A separable force with a repulsive part

(a) An s wave u(r), with u(0) = 0, has the energy ∫u′² − g(∫Au)² + h(∫Bu)², where A = e^(−2r), B = e^(−3r), g = 36 and h = 12. Enclose its lowest energy E₀.
(b) As in (a), with g = 60.

Bounds are rounded outwards (lower ones down, upper ones up), and the test's values are rounded towards 1. Gaps and percentages come from the rounded numbers as printed.

(a) Dropping both positive terms, E₀ ≥ −g∫A² = −36(1/4) = −9. To keep the kinetic energy, let [·, ·] be the form of the inverse of κ² − d²/dr², so that [e^(−ar), e^(−br)] = 1/((a + b)(a + κ)(b + κ)). By Cauchy–Schwarz, E₀ ≥ −κ² exactly when g([A, A] − [A, B]²/(1/h + [B, B])) ≤ 1.

Without the repulsion, κ = 9/8 passes, as g[A, A] = 36(16/625) = 576/625 ≤ 1. So E₀ ≥ −81/64.

At κ = 5/6, [A, A] = 9/289, [A, B] = 36/1955 and [B, B] = 6/529. The test gives 36(9/289 − (36/1955)²/(601/6348)) ≤ 0.9922, so E₀ ≥ −25/36.

At κ = 4/5, [A, A] = 25/784, [A, B] = 5/266 and [B, B] = 25/2166. The test gives 36(25/784 − (5/266)²/(137/1444)) ≥ 1.013, so E₀ < −16/25.

So −0.695 ≤ E₀ ≤ −0.640, a gap of 8.2% of the binding energy. Numerically (uncertified) E₀ ≈ −0.6744. On the same scale the lower bounds −9.000, −1.266 and −0.695 miss it by 1235%, 88% and 3.1%, and the upper by 5.1%.

(b) Dropping both positive terms, E₀ ≥ −g∫A² = −60(1/4) = −15.

Without the repulsion, κ = 2 passes, as g[A, A] = 60(1/64) = 15/16 ≤ 1. So E₀ ≥ −4.

At κ = 7/4, [A, A] = 4/225, [A, B] = 16/1425 and [B, B] = 8/1083. The test gives 60(4/225 − (16/1425)²/(131/1444)) ≤ 0.984, so E₀ ≥ −49/16.

At κ = 5/3, [A, A] = 9/484, [A, B] = 9/770 and [B, B] = 3/392. The test gives 60(9/484 − (9/770)²/(107/1176)) ≥ 1.025, so E₀ < −25/9.

So −3.063 ≤ E₀ ≤ −2.777, a gap of 9.7% of the binding energy. Numerically (uncertified) E₀ ≈ −2.9463. On the same scale the lower bounds −15.000, −4.000 and −3.063 miss it by 409%, 36% and 4.0%, and the upper by 5.7%.